Seven particles with a nuclear force without exchange: the lowest level of each permutation symmetry

Seven particles of equal mass move in the three-dimensional continuum at zero total momentum, with H = Σpᵢ²/2m + Σv(rᵢⱼ) over 21 pairs and v(r) = 61 exp(−r²) − 60 exp(−(r/1.8)²). Units are MeV and fm, with ħ²/m = 41.47. Functions of their positions are sorted by Young diagrams, from the symmetric [7] to the antisymmetric [1,1,1,1,1,1,1]. Bound the bottom E of the spectrum for each diagram with at most four columns (as spin and isospin require of nucleons). Which orderings follow?

Bounds are rounded outwards (lower ones down, upper ones up). Gaps come from the printed numbers.

Pairs. At zero total momentum H is the sum over pairs of ap² + v with a = 82.94/7 (Hall–Post), so an even pair is above that operator's lowest even level, and an odd pair above its lowest odd one (0 if there is none). These are at least −9.281 and −0.608. On average, even pairs outnumber odd ones by the diagram's content, Σ(column − row).
Stars. H is also half the sum, over each choice of a central particle, of the others moving independently around it in ap² + v with a = 41.47/6 (Lévy-Leblond). They must fill its levels as if each column of the diagram were one kind of fermion. Let Fₙ be the sum of the lowest n states; labels such as 1p count the levels within a partial wave. A column of length n then contributes [(7 − n)Fₙ + nFₙ₋₁]/2. The lowest states are at or above −12.684 (1s), −5.824 (1p ×3) and 0 (the continuum).
diagram | content | even, odd pairs | pairs: E ≥
[4,3] | 6 | 13.5, 7.5 | −129.9
[4,2,1] | 3 | 12, 9 | −116.9
[4,1,1,1] | 0 | 10.5, 10.5 | −103.9
[3,3,1] | 1 | 11, 10 | −108.2
[3,2,2] | −1 | 10, 11 | −99.5
[3,2,1,1] | −3 | 9, 12 | −90.9
[3,1,1,1,1] | −7 | 7, 14 | −73.5
[2,2,2,1] | −6 | 7.5, 13.5 | −77.9
[2,2,1,1,1] | −9 | 6, 15 | −64.9
[2,1,1,1,1,1] | −14 | 3.5, 17.5 | −43.2
[1,1,1,1,1,1,1] | −21 | 0, 21 | −12.8
Stars beat pairs for none of these; for [1,1,1,1,1,1,1] they give 3.5 F₆ ≥ −105.6.

Upper bounds come from one determinant for each column, a product that has exactly that symmetry because the columns fill nested sets of oscillator orbitals, the lowest being exp(−r²/2s), filled in the order x, y, z, xx, xy, xz, yy, …. With Q quanta, their internal kinetic energy is 41.47(Q + 9)/2s, and their potential energy is a sum of Talmi integrals Iₖ, the means of v in the densities r²ᵏ exp(−r²/2s). The gap to the best lower bound is relative to the size of the lower bound. Where no s binds, separated particles give 0.
diagram | Q | ⟨V⟩ | s | E ≤ | gap
[4,3] | 3 | (51/4)I₀ + 6I₁ + (9/4)I₂ | 1.4 | −94.6 | 27%
[4,2,1] | 3 | (23/2)I₀ + (17/2)I₁ + I₂ | 1.36 | −94.0 | 20%
[4,1,1,1] | 3 | (21/2)I₀ + (21/2)I₁ | 1.33 | −93.6 | 9.9%
[3,3,1] | 4 | (39/4)I₀ + (17/2)I₁ + (11/4)I₂ | 1.43 | −63.2 | 42%
[3,2,2] | 4 | 9I₀ + 10I₁ + 2I₂ | 1.41 | −62.7 | 37%
[3,2,1,1] | 4 | (33/4)I₀ + (23/2)I₁ + (5/4)I₂ | 1.38 | −62.2 | 32%
[3,1,1,1,1] | 5 | (27/4)I₀ + (109/8)I₁ − 2I₂ + (21/8)I₃ | 1.51 | −36.1 | 51%
[2,2,2,1] | 5 | 6I₀ + (25/2)I₁ + (5/2)I₂ | 1.45 | −31.3 | 60%
[2,2,1,1,1] | 6 | (81/16)I₀ + (231/16)I₁ − (33/16)I₂ + (57/16)I₃ | 1.66 | −8.3 | 87%
[2,1,1,1,1,1] | 7 | (25/8)I₀ + (67/4)I₁ − (35/8)I₂ + (11/2)I₃ | – | 0 | –
[1,1,1,1,1,1,1] | 9 | (157/8)I₁ − (31/4)I₂ + (73/8)I₃ | – | 0 | –

What follows. The bounds order 26 of the 55 pairs of diagrams, through chains of these steps: [4,3], [4,2,1] and [4,1,1,1] are below [3,2,1,1], [3,1,1,1,1], [2,2,2,1] and [2,2,1,1,1]; [3,3,1], [3,2,2] and [3,2,1,1] are below [2,1,1,1,1,1] and [1,1,1,1,1,1,1]; [3,1,1,1,1] and [2,2,2,1] are below [1,1,1,1,1,1,1].